Proving the ground-state spin of a seven-site cluster with 10 bonds as the repulsion varies

The seven sites have one orbital each, and the 10 bonds are 1–2–3–4–5, 6–7, 1–6, 1–7, 2–5, 3–6 and 3–7. The Hamiltonian is H = −t Σ hᵢⱼ + U Σ nᵢ↑nᵢ↓, where hᵢⱼ = Σσ (c†ᵢσ cⱼσ + h.c.) hops along a bond. Here t = 1, so energies are in units of t.

E(S) is the finite model's lowest energy with nine electrons and total spin S. Which spin is lowest at each point of 8 ≤ U ≤ 24?

Lower bounds are rounded down, intervals where the spin is proved are rounded inwards, and those that contain a crossing outwards. Percentages come from the printed intervals.

The one-electron levels are −3.027, −1.401, −0.495, 0.374, 1 (twice) and 2.548, so nine free electrons leave an open shell, with one in the two orbitals at 1. Values on a grid prove nothing in between, but each E is a minimum of functions linear in U, and so is concave. It therefore lies above the chord through any two lower bounds, between their points, and below the straight line ⟨H(U)⟩ of any one trial state, whose slope is that state's number of doubly occupied sites. The lower bounds below come from verified Cholesky factorizations (the numbers of multiplets are 490 for S = 1/2 and 224 for S = 3/2; 0.3 s in all), and the lines from the lowest state at each point, rounded upwards.

U | E(1/2) ≥ | line above E(1/2) | E(3/2) ≥ | line above E(3/2) | other spins ≥
8 | 10.5192 | −6.3584 + 2.1098U | 10.6071 | −6.1344 + 2.0927U | 11.5726
12 | 18.8352 | −5.8426 + 2.0565U | 18.8719 | −5.6911 + 2.047U | 19.5726
16 | 27.0099 | −5.5282 + 2.0337U | 27.0164 | −5.427 + 2.0278U | 27.5726
20 | 35.1189 | −5.3224 + 2.0221U | 35.1061 | −5.2565 + 2.0182U | 35.5726
24 | 43.1930 | −5.1792 + 2.0156U | 43.1669 | −5.1387 + 2.0128U | 43.5726

The lines above E(3/2) from U = 20 and 24 meet at U ≈ 21.814815, at a height of 38.7702. The nearest rival chord, under E(1/2), is at 38.7821 there and clears both ends too, so S = 3/2 on that whole interval. Between U = 16 and 20, the chord under E(3/2) minus the line −5.5282 + 2.0337U above E(1/2) goes from 0.0054 to −0.0397, which gives S = 1/2 from 16 up to 16.47. Between U = 20 and 16, the chord under E(1/2) minus the line −5.2565 + 2.0182U above E(3/2) goes from 0.0114 to −0.0248, which gives S = 3/2 from 20 down to 18.75. The points were chosen one at a time, each near the middle of a long stretch that was still open. Using every interval's chords and the lines from its two ends, they decide this much:

point added | proved | share of the range left open
8 and 24 | S = 1/2 on (8, 9.16); S = 3/2 on (23.17, 24) | 88%
16 | S = 1/2 on (8, 9.48) and (15.7, 16.36); S = 3/2 on (21.58, 24) | 72%
12 | S = 1/2 on (8, 16.36); S = 3/2 on (21.58, 24) | 33%
20 | S = 1/2 on (8, 16.47); S = 3/2 on (18.75, 24) | 14%

The doublet and the quartet cross somewhere in 16.47 ≤ U ≤ 18.75. At U = 16 their lines' slopes are 2.0337 and 2.0278, so raising U favours the quartet.